Sturmian bounds for H₅⁴⁺ as an uneven chain

Nuclei 1–5, each of charge 1, are fixed on the z axis at 0, 0.8, 2.4, 3.6 and 4.8. An electron in ℝ³, at distances r₁, …, r₅ from them, has H = −½Δ − 1/r₁ − … − 1/r₅ in atomic units. We enclose its ground energy E.

Bounds are rounded outwards (lower ones down, upper ones up), and the ratios Mv/v up for E's lower bound and down for its upper one. Gaps and percentages of −E come from the printed bounds.

The point group is C∞v, and no two sites are equivalent. The table gives the distances Rᵢⱼ, the potential of the other charges Zⱼ, and ⟨H⟩ (rounded up) in each nucleus's own 1s orbital. Distances, overlaps and matrices are shown rounded, but used unrounded.
site | to 1 | to 2 | to 3 | to 4 | to 5 | Σ Zⱼ/Rᵢⱼ | 1s energy
1 | 0 | 0.8 | 2.4 | 3.6 | 4.8 | 2.15 | −2.18
2 | 0.8 | 0 | 1.6 | 2.8 | 4 | 2.48 | −2.45
3 | 2.4 | 1.6 | 0 | 1.2 | 2.4 | 2.29 | −2.53
4 | 3.6 | 2.8 | 1.2 | 0 | 1.2 | 2.30 | −2.46
5 | 4.8 | 4 | 2.4 | 1.2 | 0 | 1.71 | −2.02
Site 3 gives E ≤ −2.53, and merging all 5 units of charge gives E ≥ −12.5.

In the inner product of −½Δ + k²/2, k/rᵢ = Σₙ Pᵢₙ/n, where Pᵢₙ projects on the n² Sturmians of shell n about site i (hydrogen orbitals, all with exponent k). So H ≥ −k²/2 exactly when K = Σ ZᵢPᵢₙ/n is at most k (Birman–Schwinger). Past shell N, replacing 1/n by 1/(N+1) raises K and gives a lower bound on E, while replacing it by 0 gives an upper bound. As Σₙ Pᵢₙ = 1, either leaves a finite matrix.

For N = 1, K ≤ 2.5 + ½Σ ZᵢPᵢ₁, and that sum's nonzero eigenvalues are those of Mᵢⱼ = S(Rᵢⱼ)Zⱼ, with the overlap S(R) = (1+kR)e^(−kR). For a positive v, the top one lies between the least and greatest (Mv)ᵢ/vᵢ (Collatz–Wielandt). At k = 3.2, S(0.8) = 0.275, S(1.2) = 0.104, S(1.6) = 0.037, S(2.4) = 0.0040, S(2.8) = 0.0013 and the rest are under 0.0005. Here are M and a v:
M | 1 | 2 | 3 | 4 | 5 | v | Mv/v
1 | 1 | 0.275 | 0.004 | <0.001 | <0.001 | 1 | 1.280
2 | 0.275 | 1 | 0.037 | 0.001 | <0.001 | 1 | 1.314
3 | 0.004 | 0.037 | 1 | 0.104 | 0.004 | 1 | 1.149
4 | <0.001 | 0.001 | 0.104 | 1 | 0.104 | 1 | 1.210
5 | <0.001 | <0.001 | 0.004 | 0.104 | 1 | 1 | 1.109
So K ≤ 2.5 + 1.314/2 ≤ 3.2, and E ≥ −5.12.
For the upper bound, K ≥ Σ ZᵢPᵢ₁. At k = 1.73, S(0.8) = 0.597, S(1.2) = 0.386, S(1.6) = 0.237, S(2.4) = 0.081, S(2.8) = 0.046, S(3.6) = 0.014, S(4) = 0.0078 and S(4.8) = 0.0023. Here are M and a v:
M | 1 | 2 | 3 | 4 | 5 | v | Mv/v
1 | 1 | 0.597 | 0.081 | 0.014 | 0.002 | 7 | 1.763
2 | 0.597 | 1 | 0.237 | 0.046 | 0.008 | 8 | 1.731
3 | 0.081 | 0.237 | 1 | 0.386 | 0.081 | 6 | 1.772
4 | 0.014 | 0.046 | 0.386 | 1 | 0.386 | 5 | 1.788
5 | 0.002 | 0.008 | 0.081 | 0.386 | 1 | 3 | 1.831
So K reaches 1.731 ≥ 1.73, and E ≤ −1.49645.

More shells, with k tuned, give these bounds in interval arithmetic. Only functions invariant under C∞v are needed, as the ground state is positive.
N | functions | tail 5/(N+1) | lower | upper | gap/(−E) | time
1 | 5 | 5/2 | −4.95 | −1.53 | 120% | 20 ms
2 | 15 | 5/3 | −3.54 | −1.98 | 55% | 20 ms
3 | 30 | 5/4 | −3.10 | −2.38 | 25% | 40 ms
4 | 50 | 1 | −2.94 | −2.60 | 12% | 40 ms
6 | 105 | 5/7 | −2.866 | −2.783 | 2.9% | 50 ms
8 | 180 | 5/9 | −2.852 | −2.819 | 1.2% | 70 ms
12 | 390 | 5/13 | −2.8444 | −2.8356 | 0.31% | 0.2 s
16 | 680 | 5/17 | −2.8428 | −2.8390 | 0.13% | 0.4 s
20 | 1050 | 5/21 | −2.8422 | −2.8402 | 0.070% | 1.3 s
From N = 12 to 20 the gap falls like N^−2.9. The upper bound passes site 3's −2.53 by N = 4. An uncertified Ritz calculation in 215 Gaussians gives −2.8414.

A cut only misprices the weight beyond it. Here, uncertified, are the N = 20 trial state's weights ⟨Pᵢₙ⟩ in percent, the Gaussians' ⟨1/rᵢ⟩ = −∂E/∂Zᵢ, and the same derivative of the N = 2 lower bound.
site | n=1 | 2 | 3 | 4 | 5 | n>5 | ⟨1/rᵢ⟩ | at N=2
1 | 14.2 | 18.7 | 17.1 | 15.8 | 14.9 | 19.3 | 0.613 | 1.74
2 | 30.6 | 18.6 | 20.7 | 14.4 | 8.4 | 7.3 | 0.836 | 1.84
3 | 42.5 | 26.9 | 19.2 | 4.8 | 4.0 | 2.6 | 1.02 | 0.863
4 | 28.7 | 23.1 | 19.4 | 10.9 | 7.6 | 10.3 | 0.822 | 0.785
5 | 5.0 | 12.5 | 20.5 | 19.7 | 14.6 | 27.7 | 0.465 | 0.758
So ⟨−½Δ⟩ ≈ −2.841 + 0.613 + 0.836 + 1.02 + 0.822 + 0.465 ≈ 0.92. Cutting only some sites from 16 shells to 2 drops the lower bound from −2.843 to −3.061 for {5} (7.7% of −E), −3.009 for {1} (5.8%), −2.959 for {4} (4.1%), −2.933 for {2} (3.2%) and −2.876 for {3} (1.2%).

Multiplying every length by t, at N = 16, with the nuclear repulsion U ≥ 5.468/t:
t | E | gap/(−E) | E + U at least
0.25 | [−6.5593, −6.5579] | 0.021% | 15.3
0.5 | [−4.4585, −4.4564] | 0.047% | 6.47
0.75 | [−3.4459, −3.4431] | 0.081% | 3.84
1 | [−2.8428, −2.8390] | 0.13% | 2.62
1.25 | [−2.4408, −2.4358] | 0.21% | 1.93
1.5 | [−2.1543, −2.1473] | 0.33% | 1.49
2 | [−1.779, −1.765] | 0.79% | 0.955
E rises with t (Lieb–Simon), so each row's lower bound holds out to the next, starting from −12.5 at t = 0. That keeps E + U above hydrogen's −0.5 for all t ≤ 2.